Delsarte–Yudin and Cohn–Woo three-point bounds for 15 axes on ℝP² with the long-range repulsion −r

N = 15 undirected axes in ℝ³ act as classical particles. Two at an angle θ have the distance r = sin θ. The energy E sums −r over all 105 pairs, and E₀ is its minimum.

Bounds are rounded outwards (lower ones down, upper ones up). The percentages that pairs and triples leave or close come from the printed bounds.

With t = cos²θ, a pair has f(t) = −(1 − t)^(1/2). The zonal polynomials of ℝP² are P₁ = (3t − 1)/2, P₂ = (35t² − 30t + 3)/8, P₃ = (231t³ − 315t² + 105t − 5)/16, P₄ = (6435t⁴ − 12012t³ + 6930t² − 1260t + 35)/128, … By the addition theorem, each structure factor S_k = 1 + (2/15) Σ_pairs P_k(t) is a sum of squares. For h = Σ c_k P_k,
E = 112.5 c₀ − 7.5 h(1) + Σ_pairs (f − h) + 7.5 Σ_(k≥1) c_k S_k,
so E₀ ≥ 112.5 c₀ − 7.5 h(1) if h ≤ f and c₁, c₂, … ≥ 0.

Where should h touch f? The uniform moments are ⟨t^j⟩ = 1/3, 1/5, 1/7, 1/9, … If S₁ to S_m vanished, a particle's 14 partners would have Σ t^j = 15⟨t^j⟩ − 1 = 4, 2, 8/7, 2/3, … up to j = m. Rule m, the Gauss or Radau quadrature for these sums, puts w partners at each root t of a polynomial. As f's derivatives are nonnegative, its Hermite interpolant there is an h ≤ f. Each has c_k ≥ 0, and proves E₀ ≥ 7.5 Σ w f. The last column is the rule's own 1 + Σ w P_(m+1)(t), which no real configuration can make negative. All entries are calculated from the unrounded t and w.
m | polynomial | t (w) | f(t) | lower bound | S_(m+1)
1 | 7t − 2 | 2/7 (14) | −0.8452 | −88.75 | −3.8
2 | t(2t − 1) | 0 (6), 1/2 (8) | −1.000, −0.7071 | −87.427 | −2.1
3 | 21t² − 14t + 1 | 0.081 (8.32), 0.585 (5.68) | −0.9585, −0.6440 | −87.2475 | 0
The rule for m = 4 is the same. Rule 3 has S₅ = 4.8, S₆ = −0.85, S₇ = 0.40, S₈ = 0.77, S₉ = 1.3. Imposing S_k ≥ 0 up to k = 16 gives −87.2429.

For an explicit h of degree 3, round the nodes to 0.1, 0.1, 0.6, 0.6 (doubled where h is tangent). Calculated unrounded and shown to 6 decimals, f's divided differences are
order 0: −0.948683, −0.948683, −0.632456, −0.632456
order 1: 0.527046, 0.632456, 0.790569
order 2: 0.210819, 0.316228
order 3: 0.210819
h = −0.948683 + 0.527046(t − 0.1) + 0.210819(t − 0.1)² + 0.210819(t − 0.1)²(t − 0.6)
= −1.000545 + 0.512289t + 0.042164t² + 0.210819t³
= −0.791232 + 0.466009 P₁ + 0.075347 P₂ + 0.014602 P₃.
Here f − h = (t − 0.1)²(t − 0.6)² f⁽⁴⁾(ξ)/24 ≥ 0, h(1) = −0.23527 and E₀ ≥ −87.250.

Could real particles follow rule 3? Call its shells A, B. The polynomials ℓ_a = Σ ℓ_ak P_k that are 1 on shell a and 0 on the others are 0.5 − 1.3229 P₁, 0.5 + 1.3229 P₁. Sums of their products would be uniform averages, so a pair in shell c, at t, would carry 15 Σ ℓ_ak ℓ_bk P_k(t)/n_k − ℓ_a(1)δ_bc − ℓ_b(1)δ_ac triangles with the other sides a and b, where n_k = 1, 5 counts harmonics. The table uses the unrounded t and ℓ.
ab on c | Gram determinant (best signs) | count
AA on A | 0.802 | 3.411
AB on A | 0.376 | 3.911
BB on A | 0.082 | 1.766
AA on B | 0.376 | 5.734
AB on B | 0.082 | 2.589
BB on B | 0.14 | 2.089
The counts aren't all integers.

For three distinct particles x, y, z let u = x·y, v = x·z, p = y·z − uv and q = (1 − u²)(1 − v²). The zonal polynomials of the azimuths about x become Q₀ = 1, Q₁ = p, Q₂ = 2p² − q, Q₃ = 4p³ − 3pq, Q₄ = 8p⁴ − 8p²q + q², Q₅ = 16p⁵ − 20p³q + 5pq², … Averaged over triples, for i, j of the parity of k, M_k[i, j] = 13⟨u^i v^j Q_k⟩ + ⟨u^(i+j) (1 − u²)^k⟩ is positive semidefinite, by the same addition theorem, and the Gram determinant requires q ≥ p². A semidefinite program adds this up to total degree D, and interval arithmetic verifies its bound.
D | moments | nearest shells t (w) with w > 0.06, uncertified | lower bound | seconds
12 | 33 | 0.05 (4.9), 0.14 (3.6), 0.59 (5.5) | no gain | 0.4
16 | 63 | 0.01 (0.3), 0.06 (5.4), 0.15 (2.8), 0.59 (5.5) | −87.2427 | 0.6
20 | 107 | …, 0.05 (4.6), 0.15 (3.4), 0.37 (0.3), 0.59 (5.2), 0.71 (0.1) | −87.23788 | 2.9
24 | 168 | 0.01 (1.2), 0.09 (6.8), 0.32 (0.9), 0.6 (5.1) | −87.23491 | 16
At D = 24 the partners aren't all resolved into sharp shells. Each t is a group's mean, and the rms spread about the means is 0.03.

The best of 1000 numerical descents has, numerically, the point group D3d, 4 kinds of site (6 + 3 + 3 + 3) and the Delaunay coordinations 5 (×6), 6 (×9), with t from 0.002 to 0.643. Its verified energy gives −87.23491 ≤ E₀ ≤ −87.22812. Random positions average −82.467, so the correlation energy (the amount that the upper bound saves) is 4.761. Pairs alone leave 0.31% of the correlation energy. Triples close 0% of that at D = 12, 1.4% at D = 16, 34.0% at D = 20 and 54.1% at D = 24, leaving 0.14%.

At D = 20 the gain over pairs (uncertified) falls to 45% without M₁, 49% without M₂, 54% without M₃, 76% without M₄ and 67% without M₅. It stays above 95% without any one of q ≥ p² and M₀. These tests don't cover the other constraints. At D = 24, S₁ to S₇ are 0, 0.00038, 0.011, 0.39, 3.6, 0.32, 0.088 in the relaxed optimum (where 0 means under 10⁻⁴) and 1.4×10⁻⁷, 0.0036, 0.050, 0.31, 3.7, 0.19, 0.12 in the trial. On the trial, the certificate's slack comes from M₅ (22%), M₄ (20%), M₁ (14%), M₂ (12%), penalized triangles (10%), M₈ (6%) and smaller terms (16%). No pair's slack can exceed the gap, so interval bounds on it show that a ground state has every r ≥ 0.21.